Slowest relaxation of a stirred mixture of 5 species

N particles react by
2A ⇌ A + C, k = 6 forward, 2 back
A + B ⇌ D + E, k = 4 forward, 6 back
A + B ⇌ 2E, k = 8 forward, 6 back
A + C ⇌ B + D, k = 3 forward, 3 back
A + D ⇌ B + D, k = 3 forward, 1 back
A + E ⇌ 2B, k = 18 forward, 4 back
2C ⇌ D + E, k = 2 forward, 9 back
C + D ⇌ 2E, k = 12 forward, 9 back
at rates k·nn′/N, or k·n(n − 1)/N for like reactants. Bound the master equation's least nonzero decay rate Δ, over all compositions, as N → ∞.

All bounds are rounded outwards (lower ones down, upper ones up). The percentage width comes from the printed bounds.

Write dp/dt = −Hp/N. Detailed balance holds at A:B:C:D:E = 1:3:3:1:2, so H is similar to a sum of positive terms hᵢⱼ, one for each pair of particles. Two particles: H = [[12,−2,0,0], [−12,5,0,−3], [0,0,3,−1], [0,−3,−3,4]] on AA,AC,AD,BD; H = [[12,0,0,−6,−12], [0,4,0,−9,0], [0,0,12,0,−18], [−4,−4,0,15,0], [−8,0,−12,0,30]] on AB,CC,CD,DE,EE; H = [[18,−8], [−18,8]] on AE,BB; and H = 0 on any other pair. So a pair term has norm at most 40.908.

Upper bounds. The fractions obey a′ = −6a² − 12ab − ac − 3ad − 18ae + 4b² + 4bd + 6de + 6e², b′ = −12ab + 3ac + 3ad + 36ae − 8b² − 4bd + 6de + 6e², c′ = 6a² − 5ac + 3bd − 4c² − 12cd + 18de + 9e², d′ = 4ab + 3ac − 3bd + 2c² − 12cd − 15de + 9e², e′ = 20ab − 18ae + 4b² + 2c² + 24cd − 15de − 30e². Near an equilibrium, linear observables are eigenfunctions up to an error of order 1/√N, so each nonzero eigenvalue x of the linearized dynamics is at least Δ. Among the species present, its matrix is minus the Jacobian. For absent species it is instead minus the rate matrix of one such particle in that background, which counts as lost when a reaction leaves two of them. For example, by composition A:B:C:D:E,
0:0:0:1:0 has [[3,−1,0,0,0], [−3,4,0,0,0], [0,0,12,0,0], [0,0,0,0,0], [0,0,0,0,15]], x(x − 12)(x − 15)(x² − 7x + 9) = 0, so Δ ≤ (7 − √13)/2 ≤ 1.698.
1:3:3:1:2 has [[90,−16,1,−21,−12], [−48,64,−3,−3,−66], [3,−3,41,−9,−54], [−21,−1,−3,75,−21], [−24,−44,−36,−42,153]]/10, x(500x⁴ − 21150x³ + 303700x² − 1761051x + 3479391) = 0, so Δ ≤ 4.375.

Lower bounds. H² sums products of pair terms that coincide (≥ 0), share one particle (T) or are disjoint (R ≥ 0). If T + tR ≥ κH for n particles and some fixed t, averaging over the n-subsets of N particles gives T + tR(n − 3)/(N − 3) ≥ κH(N − 2)/(n − 2). For large N the left side is at most H², so Δ ≥ κ/(n − 2).

Lower bounds on Δ as n grows. Knabe's version uses only the n-particle gap ε and the pair term's norm, and the other columns are κ/(n − 2):
n | largest matrix | gap ε of H ≥ | Knabe (ε − 40.908)/(n − 2) | t = 0 | t = 1 | t = 100 | seconds
3 | 33 | 0.3882 | none | fails (≈ −26) | fails (≈ −26) | fails (≈ −26) | 0.03
4 | 69 | 1.621 | none | fails (≈ −13) | fails (≈ −11) | fails (≈ −7.1) | 0.04
5 | 125 | 4.361 | none | fails (≈ −8.2) | fails (≈ −4.9) | 1.654 | 0.06
7 | 329 | 9.858 | none | fails (≈ −3.7) | fails (≈ −0.76) | 1.679 | 0.4

So 1.679 ≤ Δ ≤ 1.698, a width of 1.1% of the upper bound. A worst state (uncertified) at n = 7, t = 100 has mean composition 9:5:≈0:86:≈0%, against 0:0:0:100:0% for the best equilibrium above.